LiHe⁴⁺ at a bond length of 0.4: a short moment bootstrap, with its complete proof

An electron moves around two fixed nuclei on the z axis: A, of charge 3, at z = −0.2, and B, of charge 2, at z = 0.2. Its distances are a from A and b from B. E is the ground-state energy. In atomic units, without the constant Coulomb energy between A and B,
  H = −∇²/2 + V, with V = −3/a − 2/b.
A large variational calculation gives a computed E, which guides the searches but is not used in the proofs. The task is to bound E from both sides without a basis set, by a proof that can be checked by hand.

Use the prolate spheroidal coordinates λ = 5(a + b)/2 and μ = 5(a − b)/2, and let p = λ² − μ², so that λ ≥ 1, −1 ≤ μ ≤ 1 and V = 5μ/p − 25λ/p. The lowest state is unique and has no nodes, so it is a function of λ and μ. With Δ = ∇²,
  |∇λ|² = 25(λ² − 1)/p, |∇μ|² = 25(1 − μ²)/p, ∇λ·∇μ = 0, Δλ = 50λ/p, Δμ = −50μ/p.

Let ψ be the lowest state, ⟨X⟩ the mean of X with weight |ψ|², and g = ∇ ln ψ. For any function f, ⟨f(H − E)⟩ = 0, which after integrating by parts reads
  ⟨f|g|²/2 + f(V − E) − Δf/4⟩ = 0.
For any vector field Y, integrating by parts gives
  ⟨Y·g + div Y/2⟩ = 0,
where div(h∇v) = ∇h·∇v + hΔv. Here Y and ∇f must stay bounded near the charges, have no jumps, and grow at most like a power, so that no boundary term is left. The bootstrap keeps a few of these identities, forgets that they come from a wave function, and allows any probability distribution of the configuration and of g that satisfies them. The bound is the lowest energy of any allowed distribution. An identity that this distribution already satisfies can't improve it alone. One that it violates may not either, if other distributions tie with it. To prove a bound, add the identities with multipliers, so that f and Y become sums. Completing the square in g gives
  ⟨f(V − E) − Δf/4 + div Y/2 − |Y|²/(2f)⟩ ≤ 0, provided that f ≥ 0.
So if the function in these brackets is nowhere negative with E₀ in place of E, then (E − E₀)⟨f⟩ ≥ 0, and E ≥ E₀. “Proved” means that this was verified rigorously for all configurations by Bernstein subdivision. Proved bounds are rounded outwards, the window comes from the printed bounds, and its percentage is rounded up. Limits are for ε → 0⁺, and a vanishing probability can still add to a mean that is large there. The distributions are rounded, so they meet even the kept identities only to within about 3% of their terms.

Each round scans a list of 18 simple identities for single additions, taking each f with its matching Y. It also looks for groups, by adding all the identities up to some degree and, if they gain, dropping the least useful in turn. It sets aside additions that gain too little, are numerically doubtful, or would bring more than 6 new identities or 9 in all. Of the rest it keeps the one with the largest estimate of ln(old gap/new gap)/(n + 1), even if another has a better bound. Here n is the number of identities added, and the gap is to the computed E. Any other additions shown are picked afterwards, and only if their bounds are worse and don't nearly tie. The tests on the distributions also come afterwards, and play no part in the choice.

Start with (1) and (2):
  (1) f = 1: ⟨|g|²⟩/2 + 5⟨μ/p⟩ − 25⟨λ/p⟩ − E = 0.
  (2) Y = ∇λ: ⟨∇λ·g⟩ + 25⟨λ/p⟩ = 0.
With f = 1 and Y = 1.2∇λ, E ≥ −18 is proved.
The allowed distribution with the lowest energy is about this one (computed), which no wave function has:
  probability 1 at λ = 1/ε + 1, μ = 0 (far away, in the midplane), with g = −1.2∇λ
  probability 2.4ε at λ = 1, μ = ε − 1 (at A), with g = −1.2∇λ

Round 1. Some of the candidate identities, tested on this distribution with E = −18:
  (3) Y = ∇μ: ⟨∇μ·g⟩ − 25⟨μ/p⟩ = 0.
    Here the left side is 0 + 30.0 ≈ 30.0.
  (4) f = λ: ⟨λ|g|²⟩/2 − 25⟨λ/p⟩/2 − 25⟨λ²/p⟩ + 5⟨λμ/p⟩ − E⟨λ⟩ = 0.
    Here the left side tends to +∞.
  (5) Y = λ∇λ: ⟨λ∇λ·g⟩ + 75⟨λ²/p⟩/2 − 25⟨1/p⟩/2 = 0.
    Here the left side tends to −∞.
  (6) Y = μ∇μ: ⟨μ∇μ·g⟩ + 25⟨1/p⟩/2 − 75⟨μ²/p⟩/2 = 0.
    Here the left side is 0 + 15.0 − 45.0 ≈ −30.0.
Adding identities to those kept so far would give (computed):
  (3): E ≥ −12.5
  (4) and (5): E ≥ −16.3
  (3) and (6): E ≥ −9.5
  (6): E ≥ −10.5
Keep (3) and (6). The optimum is near f = 1 and Y = 0.811∇λ + (0.221 − 0.243μ)∇μ.
The search goes on, and adds identities in three more rounds. A short proof is then sought for each round in turn, from the last back, and this is the latest round that gives one. The best bound proved along the way, by Bernstein subdivision, is E ≥ −9.257, with f = 1 + 0.006λ² + 0.036μ² and Y = (0.7478 + 0.044λ + 0.024μ²)∇λ + (0.2283 − 0.2054μ − 0.02μ²)∇μ.

For a short proof, settle for E₀ = −9.6. Try larger and larger scales for the multipliers, rounding them to whole numbers one at a time and optimizing the rest again. The shortest proof found has f = 40 and Y = 33∇λ + (9 − 10μ)∇μ. Then
  Δf = 0
  div Y = −50(5 − 33λ + 9μ − 15μ²)/p
  |Y|² = 27225(λ² − 1)/p + 25(1 − μ²)(9 − 10μ)²/p
  U = f(V − E₀) − Δf/4 + div Y/2 = (384p − 25(5 + 7λ + μ − 15μ²))/p
No term of f is negative, so it remains to show that 2fU ≥ |Y|². Multiply by D = λ² − μ², which is positive:
  2DU = −250 − 350λ − 50μ + 768λ² − 18μ²
  D|Y|² = −25200 − 4500μ + 27225λ² + 475μ² + 4500μ³ − 2500μ⁴
  N = D(2fU − |Y|²) = 15200 − 14000λ + 2500μ + 3495λ² − 1195μ² − 4500μ³ + 2500μ⁴
N/(Df²) is lowest near λ = 2.1, μ = −0.44, so try simple squares, including some that are small there, along with factors that can't be negative in any configuration, and choose among them by linear programming:
  N = 3000(2 − λ)² + 30(1 − μ)²(4 + 9μ)² + 1340(1 + 2μ)²(1 − μ)/3 + 10(15 − 7λ)² + 40(1 − μ)³/3 + 10 + 100λ + 5λ² + 175μ² + 70μ⁴
In the final forms, every term is a product of squares and of factors that are nonnegative in the allowed ranges, so N ≥ 0 everywhere, and E ≥ −9.6.

For an upper bound, try ψ = P exp(−S), with S = αλ and P a polynomial. With the parameters optimized (computed), a constant polynomial gives −9.035.
For one more term in it, 10 candidates are tried. The best, and a few of those that do clearly worse, would give:
  λμ²: −9.064
  μ²: −9.072
  λ: −9.037
  μ: −9.170
  μ³: −9.098
Keep μ.
The other nine are tried for the next term, and are listed in the same way:
  λμ²: −9.208
  λ: −9.170
  μ²: −9.217
Keep μ².

Take S = 4λ/5 and P = 13 − 3μ + 2μ². By the variational principle E ≤ ⟨WP² + |∇P|²/2⟩/⟨P²⟩, where ⟨X⟩ is now the mean of X with weight exp(−2S). Here
  W = V + ΔS/2 − |∇S|²/2 = (8 − 5λ + 5μ − 8λ²)/p
  P² = 169 − 78μ + 61μ² − 12μ³ + 4μ⁴
  |∇P|²/2 = 25(9 − 24μ + 7μ² + 24μ³ − 16μ⁴)/(2p)
The volume element is proportional to λ² − μ², with μ from −1 to 1 and λ from 1 to ∞. Every integrand is then a polynomial times exp(−kλ), and the integrals Aₙ of λⁿ exp(−kλ) obey Aₙ = A₀ + nAₙ₋₁/k.
With the exact means, ⟨P²⟩ ≈ 188.01 and ⟨WP² + |∇P|²/2⟩ ≈ −1732.8, which proves E ≤ −9.216.

Together, −9.6 ≤ E ≤ −9.216, a window of 0.384. The continuum starts at 0, so the state is bound, and the window is at most 4.2% of its binding energy.